Sums of squares for the gap of a spin-1 chain with dilute antiferromagnetic order

On an infinite chain with the spin-1 states |+⟩, |0⟩, |−⟩, Ω has amplitudes ⋯A(s₁)A(s₂)⋯, where
A(+) = [[0,−1/2], [0,0]]
A(0) = [[1,0], [0,1]]
A(−) = [[0,0], [−1,0]]
In H = Σhᵢ, each h projects 2 adjacent sites on the kernel of their density matrix in Ω. Bound the bulk gap Δ.

All bounds are rounded outwards (lower ones down, upper ones up). The percentage width comes from the printed bounds, as does the factor after “at least”, which is rounded down.

The entries of A(s₁)A(s₂) give the 2-site states that occur in Ω:
(1,1): (1/2)|+−⟩ + |00⟩
(1,2): −(1/2)|+0⟩ − (1/2)|0+⟩
(2,1): −|0−⟩ − |−0⟩
(2,2): |00⟩ + (1/2)|−+⟩
They span 4 of 9 dimensions. Products of length 2 span all 2×2 matrices and 3 sites have exactly 4 zero-energy states. So on any longer stretch those differ only by their end indices, and Ω is the infinite chain's only one. The range of h, split into the parts P that it does not mix, is the orthogonal complement, spanned by these orthogonal vectors (squared norms in brackets):
P₁: φ₁ = |++⟩ (1)
P₂: φ₂ = |−−⟩ (1)
P₃: φ₃ = |+0⟩ − |0+⟩ (2)
P₄: φ₄ = 2|+−⟩ − |00⟩ + 2|−+⟩ (9)
P₅: φ₅ = |0−⟩ − |−0⟩ (2)

The transfer map E(X) = ΣA(s)XA(s)ᵀ is [[4,1], [4,4]]/4 on X₁₁,X₂₂ and 1 on X₁₂ (likewise transposed). From (2x − 1)(x − 1)²(2x − 3) = 0 its top eigenvalue is λ = 3/2, with left eigenvector L = diag(2, 1) and right R = diag(1, 2). The next in modulus is 1, so the correlation length is 2.47.

Upper bound. Superpose, with phases zˣ = e^(ikx), the states in which site x has B in place of A, where B(+) = 0, B(0) = e₁₂, B(−) = −e₂₂ in matrix units eᵢⱼ. A term of H feels only the copies with B under it, and each φ with N ≠ 0 contributes:
φ | N = ⟨φ|BA + zAB⟩ | tr(N†LNR)/‖φ‖²
φ₂ | e₂₁ | 1
φ₄ | −e₁₂ | 4/9
φ₅ | −e₁₁ + e₂₂ | 2
The sum 31/9, over λ²tr(LR) = 9, is the energy per site: 31/81 at k = 0. Copies 0,1,2,3 sites apart overlap by 1, 2/3, 4/9, 8/27, and the Fourier sum of all overlaps is the squared norm per site, 5. So Δ ≤ 31/405. The single mode Σₓe^(ikx)(Oₓ − ⟨O⟩)Ω with O = |0⟩⟨+| and k = 0 gives 17/135. Optimizing B on 1, 2, 3, 4, 5 sites (8, 24, 72, 216, 648 parameters, 3 s) gives Δ ≤ 0.0763, 0.0757, 0.0756, 0.0755, 0.0755 at k = 0.

A short certificate, checked exactly, is M = 0.5{h₁,h₂} + 0.5{h₂,h₃} + {h₁,h₃} + ΣᵢΣ_P aᵢ(P) Pᵢ ≥ 0, where h = ΣP:
P | a₁, a₂, a₃ | 1 − Σa
P₁, P₂ | 0.25, 0.45, 0.27 | 0.03
P₃ | 0.2, 0.5, 0.27 | 0.03
P₄ | 0.2, 0.6, 0.17 | 0.03
P₅ | 0.25, 0.5, 0.22 | 0.03
The anticommutators have total weight 1 at each distance up to 2, as in H², and farther terms commute and have products ≥ 0. So the translates of M add up to at most H² − 0.03H, and Δ ≥ 0.03.

Lower bounds. Let εₘ be the least nonzero level of m consecutive terms with open ends. Terms more than 1 apart commute, so their products are ≥ 0, and ‖h‖ ≤ 1. Squaring the block and adding its translates, as Knabe did, then gives Δ ≥ (mεₘ − 1)/(m − 1), which no length below makes positive. Gosset and Mozgunov's weights j(m + 1 − j) on the terms give (28/27)(ε₆ − 3/28) at m = 6. More flexibly, a semidefinite program makes Σᵢⱼhᵢhⱼ/(m − |i − j|) − γΣhᵢ/m + Y⊗1 − 1⊗Y ≥ 0 on the block, where Y acts on the excited states of m − 1 terms, within each class of strings that they connect. Over all translates Y cancels and only distant products are missing, so H² ≥ γH and Δ ≥ γ.
m | largest matrix | εₘ ≥ | Gosset–Mozgunov | unknowns in Y | γ | seconds
2 | 7 | 1/2 | none | 5 | none | 0.02
3 | 19 | 0.3130 | 0.0180 | 59 | 0.0406 | 0.07
4 | 51 | 0.2266 | 0.0316 | 525 | 0.0583 | 0.3
5 | 141 | 0.1801 | 0.0407 | 4407 | 0.0671 | 21
6 | 393 | 0.1524 | 0.0469 | – | not run | 0.4

What mattered at m = 4. Each version of that inequality is limited by a worst block state (uncertified), whose products at distance 0, 1, … add up to about the best γ, in units of its energy. With Y = 0 it has 14, 36, 36, 14% of its energy on successive terms (averaged over degenerate states), whereas Y forces equal shares.
version | % of its energy in the leading parts of h | products by distance | γ
Y = 0 | P₃: 24.2, P₅: 24.2, P₁: 23.4, P₂: 23.4, the rest: 4.8 | 1.000, −1.032, 0.002, 0.0002 | none
no products beyond distance 1 | P₁: 23, P₂: 23, P₃: 21, P₅: 21, the rest: 12 | 1.0000, −0.9535 | 0.0464
full | P₃: 26, P₅: 26, P₁: 19, P₂: 19, the rest: 10 | 1.0000, −0.9427, 0.0010, 0.0001 | 0.0583
The best trial state puts 17, 17, 28, 10, 28% of its energy in P₁, P₂, P₃, P₄, P₅ (averaged over 2 degenerate ones).

So 0.0671 ≤ Δ ≤ 0.0755, a width of 11% of the upper bound. The level ε₆ exceeds Δ by a factor of at least 2.0. A ring of 9 sites has gap 0.0737 (uncertified).